The 4dπ level of FB¹³⁺ at R = 0.5 bohr

An electron in ℝ³ has H = −½Δ − 9/r_A − 5/r_B in atomic units, with A and B fixed 0.5 apart. In ξ = (r_A+r_B)/0.5 and η = (r_B−r_A)/0.5, 4dπ has axial angular momentum m = 1, one node in ξ and one node in η. We enclose the 4dπ eigenvalue E.

Bounds are rounded outwards (lower ones down, upper ones up). Gaps and percentages come from the printed numbers, unless stated otherwise.

At R = 0 the level is the 4d state of charge 14, at −49/8. 3pπ and 4dπ never cross, so at large R they end at −9/2 (n = 3 on A) and −81/32 (n = 4 on A), 4dπ with parabolic numbers n₁ = 1, n₂ = 1.

With E = −8p², 2r_Ar_B(H−E) splits into
X = −∂(ξ²−1)∂ + 1/(ξ²−1) + p²(ξ²−1) − 7ξ on ξ > 1 and Y = −∂(1−η²)∂ + 1/(1−η²) + p²(1−η²) − 2η on |η| < 1.
Let α be X's second eigenvalue, and β Y's second. Both grow with p, and they cancel at the p of 4dπ. So any p and λ with α ≥ λ ≥ −β prove E ≥ −8p², and the reverse inequalities prove the reverse.

For a lower bound take p = 0.885 and λ = −6.45, and put ν = 7/2p = 700/177 and x = 1.77(ξ−1). Expand in Laguerre functions, f = √x e^(−x/2) Σ cₖLₖ⁽¹⁾(x), whose squared norms go as the binomials C(k+1,1). X is the diagonal 3.54(k+1) − ν(ν−1) − 7, plus D†D with D = x d/dx + x/2 − 523/177, minus 0.885/(x+3.54). D†D is a sum of squares that link neighbouring k. The last term is −1/4 plus more squares, since f²x/(x+3.54) is the minimum of (f−d)² + xd²/3.54 over a second series d with coefficients dₖ. Dropping the squares that reach k ≥ 4 can only lower X + 6.45. It leaves a diagonal tail ≥ 5.21 and this form, exact in the proof and rounded here:
−8.946c₀² − 10.81c₁² − 5.597c₂² + 6.697c₃² + (2.455c₀ + 2c₁)² + 2(1.455c₁ + 3c₂)² + 3(0.4548c₂ + 4c₃)² + 0.25(c₀ − d₀)² + 0.5(c₁ − d₁)² + 0.75(c₂ − d₂)² + (c₃ − d₃)² + 0.1412(d₀ − d₁)² + 0.4237(d₁ − d₂)² + 0.8475(d₂ − d₃)².
Gaussian elimination, here and below on the exact form, gives the pivots 0.391 (d₀), −2.83 (c₀), 1.02 (d₁), 6.02 (c₁), 1.83 (d₂), 1.04 (c₂), 1.43 (d₃), 27.1 (c₃). Each negative one counts an eigenvalue under λ, and with one negative pivot, α ≥ −6.45.

On series Σ (2l+1)uₗPₗ⁽¹⁾(η) of associated Legendre functions, Y − 6.45 has the form Σ C(l+1,2)[(2l+1)(l²+l−8.45)uₗ² + 2(l+2)(uₗ−uₗ₊₁)² + 0.783225(l+2)(l+3)(uₗ−uₗ₊₂)²/(2l+3)]. Dropping the squares that reach l ≥ 6 leaves a tail ≥ 33.55 and this symmetric 5×5 band matrix:
l | diagonal | to l+1 | to l+2 | pivot
1 | −11.47 | −6 | −1.880 | −11.5
2 | −0.03664 | −24 | −6.713 | 3.10
3 | 250.6 | −60 | −15.66 | 80.2
4 | 1226 | −120 | – | 1061
5 | 3691 | – | – | 3669
With one negative pivot, β ≥ 6.45 and E ≥ −8(0.885)² ≥ −6.266.

For an upper bound keep every square, but set the coefficients with k ≥ 4 or l ≥ 6 to zero, which can only raise α and β. At p = 0.88, λ = −6.52 and ν = 175/44, X + 6.52 gives
−9.051c₀² − 11.06c₁² − 6.034c₂² + 6.034c₃² + (2.477c₀ + 2c₁)² + 2(1.477c₁ + 3c₂)² + 3(0.4773c₂ + 4c₃)² + 4(−0.5227c₃)² + 0.25(c₀ − d₀)² + 0.5(c₁ − d₁)² + 0.75(c₂ − d₂)² + (c₃ − d₃)² + 0.1420(d₀ − d₁)² + 0.4261(d₁ − d₂)² + 0.8523(d₂ − d₃)² + 1.420d₃²,
with pivots 0.392 (d₀), −2.82 (c₀), 1.02 (d₁), 6.07 (c₁), 1.84 (d₂), 0.387 (c₂), 2.81 (d₃), −29.3 (c₃), so α < −6.52. Y − 6.52 gives Σ C(l+1,2)[(2l+1)(l²+l−8.52)uₗ² + 2(l+2)(uₗ−uₗ₊₁)² + 0.7744(l+2)(l+3)(uₗ−uₗ₊₂)²/(2l+3)]:
l | diagonal | to l+1 | to l+2 | pivot
1 | −11.70 | −6 | −1.859 | −11.7
2 | −1.162 | −24 | −6.638 | 1.91
3 | 247.5 | −60 | −15.49 | −29.7
4 | 1249 | −120 | – | 1886
5 | 3940 | – | – | 3947
With 2 negative pivots, β < 6.52 and E < −6.195.

Keeping N Laguerre and L Legendre terms, and tuning p, gives these bounds on E. The spreads are the distances between the two bounds on α, and on β, at the true p.
N | L | α spread | β spread | lower | upper | gap/(−E) | time
0 | 0 | – | – | −10.9 | none | – | 8 ms
3 | 3 | 0.05 | 0.5 | −6.49 | −6.18 | 5.0% | 8 ms
4 | 5 | 0.0009 | 0.0002 | −6.21576 | −6.21513 | 0.010% | 10 ms
5 | 7 | 6×10⁻⁵ | 1×10⁻⁸ | −6.215510 | −6.215474 | 0.00058% | 8 ms
6 | 7 | 7×10⁻⁶ | 1×10⁻⁸ | −6.2154985 | −6.2154944 | 6.6×10⁻⁵% | 7 ms
8 | 7 | 2×10⁻⁷ | 1×10⁻⁸ | −6.21549702 | −6.21549689 | 2.1×10⁻⁶% | 9 ms
The first row, with no squares, solves 8p + 3.5/p − 12.25/p² = 3.25. With long cuts but one whole group of squares omitted, the bound is −8.72 without D†D (40% too low), −7.52 without 2(1−η) (21% too low), −6.49 without p²(1−η²) (4.4% too low) and −6.274 without the differences of the dₖ (0.94% too low).

Uncertified, the eigenfunctions of X and Y for 4dπ have ⟨ξ⟩ = 3.221, ⟨ξ²⟩ = 14.98, ⟨η⟩ = −0.052 and ⟨η²⟩ = 0.413. So ⟨1/r_A⟩ = 4(3.221 − 0.052)/(14.98 − 0.413) = 0.870, ⟨1/r_B⟩ = 4(3.221 + 0.052)/(14.98 − 0.413) = 0.899. Their unrounded values give ⟨−½Δ⟩ = 6.11 and, by the virial theorem, dE/dR = 0.20.

Stretching FB¹³⁺ in 4dπ, cuts that reach a gap of 0.01% before rounding give:
R | p | N | L | E
0.25 | 0.44 | 5 | 4 | [−6.1872, −6.1865]
0.5 | 0.88 | 4 | 5 | [−6.2158, −6.2151]
0.8 | 1.4 | 4 | 6 | [−6.0483, −6.0480]
1.2 | 2.0 | 4 | 6 | [−5.6477, −5.6472]
2 | 3.1 | 4 | 8 | [−4.8288, −4.8287]
4 | 5.5 | 4 | 10 | [−3.7321, −3.7317]
At R = 0.5 the level is below both its limits, so neither −49/8 nor −81/32 bounds it from below.